Density-matrix bounds for quartet AlN⁺ as its bond stretches, (7e, 8o)

The bond length is set to r = 1.8, 2.1, 2.5, 3, 3.6, 4.2 and 5.2 Å. At each point H is the Coulomb Hamiltonian of 7 electrons in the 8 natural orbitals of a ⁴A₂ CASSCF/def2-TZVP solution, with 6 inner orbitals (4 a₁, 1 b₁, 1 b₂) kept full. This finite model is defined by its integrals in double precision, and its lower bounds say nothing about the continuum.

Orbitals at 2.1 Å (C2v labels; main atomic weights):
1 (a₁): N 2sσ
2 (a₁): σ; Al 3s 80%, N 2p 17%
3 (a₁): mixed σ; N 2p 73%, Al 3s 15%
4 (b₁), 5 (b₂): N 2pπ
6 (b₁), 7 (b₂): Al 3pπ
8 (a₁): σ*; Al 3p 70%, N 2p 9%, non-valence 13%

E(r) is H's lowest quartet eigenvalue, in millihartree (mEh) from −296.042 hartree. The correlation energy will mean its depth below Φ, the high-spin determinant of these orbitals with most weight in that state. How do the lower bounds hold up along this path, and what do they prove about its shape?

Energy bounds are rounded outwards (lower ones down, upper ones up). The gaps and percentages that follow come from the printed numbers, and are rounded up where marked ≤.

⟨H⟩ is linear in the one- and two-electron density matrices (the moments), so its minimum under conditions that every state obeys is a lower bound, here certified in interval arithmetic. The minimizing moments are called the optimum. With annihilators a, occupations n = a†a and their total N, ⟨B†B⟩ ≥ 0 for any linear combination B of monomials aa (D), a†a† (Q) or a†a (G). For aaa (T1) or a†aa (T2), the three-electron terms cancel in ⟨B†B + BB†⟩ ≥ 0. With S_z = S = 3/2, the sum rules are ⟨X(N↑ − 5)⟩ = ⟨X(N↓ − 2)⟩ = ⟨XS₊⟩ = 0 for X = 1 or a†a.

Full CI gives the trial state Ψ (⁴A₂), which is numerically exact, so the gaps below are the lower bounds' own slack.
r | natural occupations | weight of Φ | correlation energy | E ≤
1.8 Å | 1.99 1.95 1.01 0.99 0.99 0.03 0.02 0.02 | 0.95 | 64.5 | −41.323
2.1 Å | 1.99 1.89 1.00 1.00 1.00 0.04 0.04 0.03 | 0.92 | 54.7 | −54.549
2.5 Å | 2.00 1.88 1.00 1.00 1.00 0.04 0.04 0.03 | 0.93 | 42.1 | −61.899
3 Å | 2.00 1.88 1.00 1.00 1.00 0.04 0.04 0.04 | 0.94 | 38.3 | −64.359
3.6 Å | 2.00 1.88 1.00 1.00 1.00 0.04 0.04 0.04 | 0.94 | 37.5 | −64.393
4.2 Å | 2.00 1.88 1.00 1.00 1.00 0.04 0.04 0.04 | 0.94 | 37.3 | −63.882
5.2 Å | 2.00 1.88 1.00 1.00 1.00 0.04 0.04 0.04 | 0.94 | 37.3 | −63.357

Lower bounds, with each gap as a share of the correlation energy:
r | DQ | DQG | DQG+T1 | DQG+T1+T2
1.8 Å | −341 (465%) | −48.06 (10%) | −43.72 (3.7%) | −41.475 (0.24%)
2.1 Å | −482 (781%) | −59.49 (9.0%) | −57.45 (5.3%) | −54.693 (0.26%)
2.5 Å | −528 (1107%) | −63.96 (4.9%) | −63.181 (3.0%) | −61.933 (0.081%)
3 Å | −586 (1362%) | −64.844 (1.3%) | −64.656 (0.78%) | −64.364 (0.013%)
3.6 Å | −660 (1588%) | −64.477 (0.22%) | −64.445 (0.14%) | −64.394 (≤ 0.0027%)
4.2 Å | −726 (1775%) | −63.898 (0.043%) | −63.893 (0.029%) | −63.883 (≤ 0.0027%)
5.2 Å | −814 (2012%) | −63.360 (0.0080%) | −63.360 (0.0080%) | −63.358 (≤ 0.0027%)
mean seconds | 0.2 | 0.5 | 1.1 | 8.1

Next is the DQG optimum, uncertified. An eigenvalue is the least value of a condition's mean square over B with coefficients of norm 1 (– if above −10⁻⁵).
r | DQG gap | largest difference from Ψ's occupations | T1 eigenvalue | T2 eigenvalue | gap closed by T1
1.8 Å | 6.737 | 0.016 | −0.0067 | −0.0084 | 64%
2.1 Å | 4.941 | 0.0073 | −0.0041 | −0.0095 | 41%
2.5 Å | 2.061 | 0.0035 | −0.0020 | −0.0046 | 38%
3 Å | 0.485 | 0.0009 | −0.00053 | −0.0011 | 39%
3.6 Å | 0.084 | 0.0002 | −0.00012 | −0.00022 | 38%
4.2 Å | 0.016 | < 0.0001 | −0.00003 | −0.00005 | 31%
5.2 Å | 0.003 | < 0.0001 | – | – | 0%

At 1.8 Å, where the DQG gap is largest in mEh, Ψ has the leading weights |22111000⟩ 0.952, |21111100⟩ 0.010, |21201010⟩ 0.0046 (digits are occupations of that point's natural orbitals, in order). The DQG optimum violates T1, for example on orbitals 1 [mainly s (σ)] and 7, 8 [partly outer π]. For B = a₈↑a₇↑a₁↓ (braces are anticommutators), {B†, B} = n₁↓n₇↑n₈↑ + (1−n₁↓)(1−n₇↑)(1−n₈↑) = 1 − n₁↓ − n₇↑ − n₈↑ + n₁↓n₇↑ + n₁↓n₈↑ + n₇↑n₈↑ has the mean 0.0061 in Ψ, but −0.0017 in that optimum. Alone, this inequality gives E ≥ −48.04, closing 0.3% of the gap.

That optimum also violates T2, for example on orbitals 1 [mainly s (σ)], 4, 5 [N 2pπ], 6 [σ*] and 7, 8 [partly outer π]. Take B₁ = a†₈↑a₄↑a₁↓, B₂ = a†₅↑a₇↑a₆↓ and B₃ = a†₅↑a₇↑a₁↓, with {B₁†, B₂} = 0.
rounded mean of | Ψ | DQG
{B₁†, B₁} = n₁↓n₄↑(1−n₈↑) + (1−n₁↓)(1−n₄↑)n₈↑ = n₈↑ + n₁↓n₄↑ − n₁↓n₈↑ − n₄↑n₈↑ | 0.9697 | 0.9712
{B₂†, B₂} = (1−n₅↑)n₆↓n₇↑ + n₅↑(1−n₆↓)(1−n₇↑) | 0.9693 | 0.9643
{B₃†, B₃} = n₁↓(1−n₅↑)n₇↑ + (1−n₁↓)n₅↑(1−n₇↑) | 0.0083 | 0.0027
{B₁†, B₃} = −[n₁↓ + (1−n₁↓)]a†₄↑a†₅↑a₈↑a₇↑ = −a†₄↑a†₅↑a₈↑a₇↑ | 0.0431 | 0.0491
{B₂†, B₃} = [(1−n₅↑)n₇↑ − n₅↑(1−n₇↑)]a†₆↓a₁↓ = −(n₅↑ − n₇↑)a†₆↓a₁↓ | 0.0224 | 0.0322
For B = B₁ + B₂ − 20B₃, the last column gives ⟨B†B + BB†⟩ = 0.9712 + 0.9643 + 400×0.0027 − 40×0.0491 − 40×0.0322 = −0.2365, against 2.6390 in Ψ. Alone, this 3×3 block gains next to nothing.

At 2.1 Å, Ψ has the leading weights |22111000⟩ 0.922, |21111001⟩ 0.018, |20111200⟩ 0.014. The DQG optimum violates T1, for example on orbitals 1 [N 2sσ], 4 [N 2pπ], 6, 7 [Al 3pπ] and 8 [σ*]. Take B₁ = a₈↓a₇↑a₄↑ and B₂ = a₇↑a₆↑a₁↓.
rounded mean of | Ψ | DQG
{B₁†, B₁} = n₄↑n₇↑n₈↓ + (1−n₄↑)(1−n₇↑)(1−n₈↓) = 1 − n₄↑ − n₇↑ − n₈↓ + n₄↑n₇↑ + n₄↑n₈↓ + n₇↑n₈↓ | 0.0052 | 0.0070
{B₂†, B₂} = n₁↓n₆↑n₇↑ + (1−n₁↓)(1−n₆↑)(1−n₇↑) | 0.0049 | 0.0007
{B₁†, B₂} = −[n₇↑ + (1−n₇↑)]a†₄↑a†₈↓a₆↑a₁↓ = −a†₄↑a†₈↓a₆↑a₁↓ | −0.0024 | −0.0035
In the last column the cross term's size exceeds the Cauchy–Schwarz limit √(0.0070×0.0007) = 0.0022. For B = B₁ + 2B₂, ⟨B†B + BB†⟩ = 0.0070 + 4×0.0007 − 4×0.0035 = −0.0042, against 0.0152 in Ψ. Alone, this 2×2 block gains next to nothing.

That optimum also violates T2, for example on orbitals 5 [N 2pπ] and 6, 7 [Al 3pπ]. For B = a†₅↓a₇↑a₆↑, {B†, B} = (1−n₅↓)n₆↑n₇↑ + n₅↓(1−n₆↑)(1−n₇↑) = n₅↓ − n₅↓n₆↑ − n₅↓n₇↑ + n₆↑n₇↑ has the mean 0.0012 in Ψ, but −0.0011 in that optimum. Alone, this inequality gains next to nothing.

One point's lower bound and another's upper bound enclose E(5.2 Å) − E(3.6 Å), which the trial energies put at 1.036.
conditions | at least | at most | width over that
DQG | −63.360 − (−64.393) = 1.033 | −63.357 − (−64.477) = 1.12 | 8.4%
DQG+T1 | −63.360 − (−64.393) = 1.033 | −63.357 − (−64.445) = 1.088 | 5.3%
DQG+T1+T2 | −63.358 − (−64.393) = 1.035 | −63.357 − (−64.394) = 1.037 | 0.19%
DQG+T1+T2 proves that 3.6 Å is the lowest of these points in this orbital space, whereas DQG+T1 cannot rule out 3 Å. That order need not hold for the real molecule.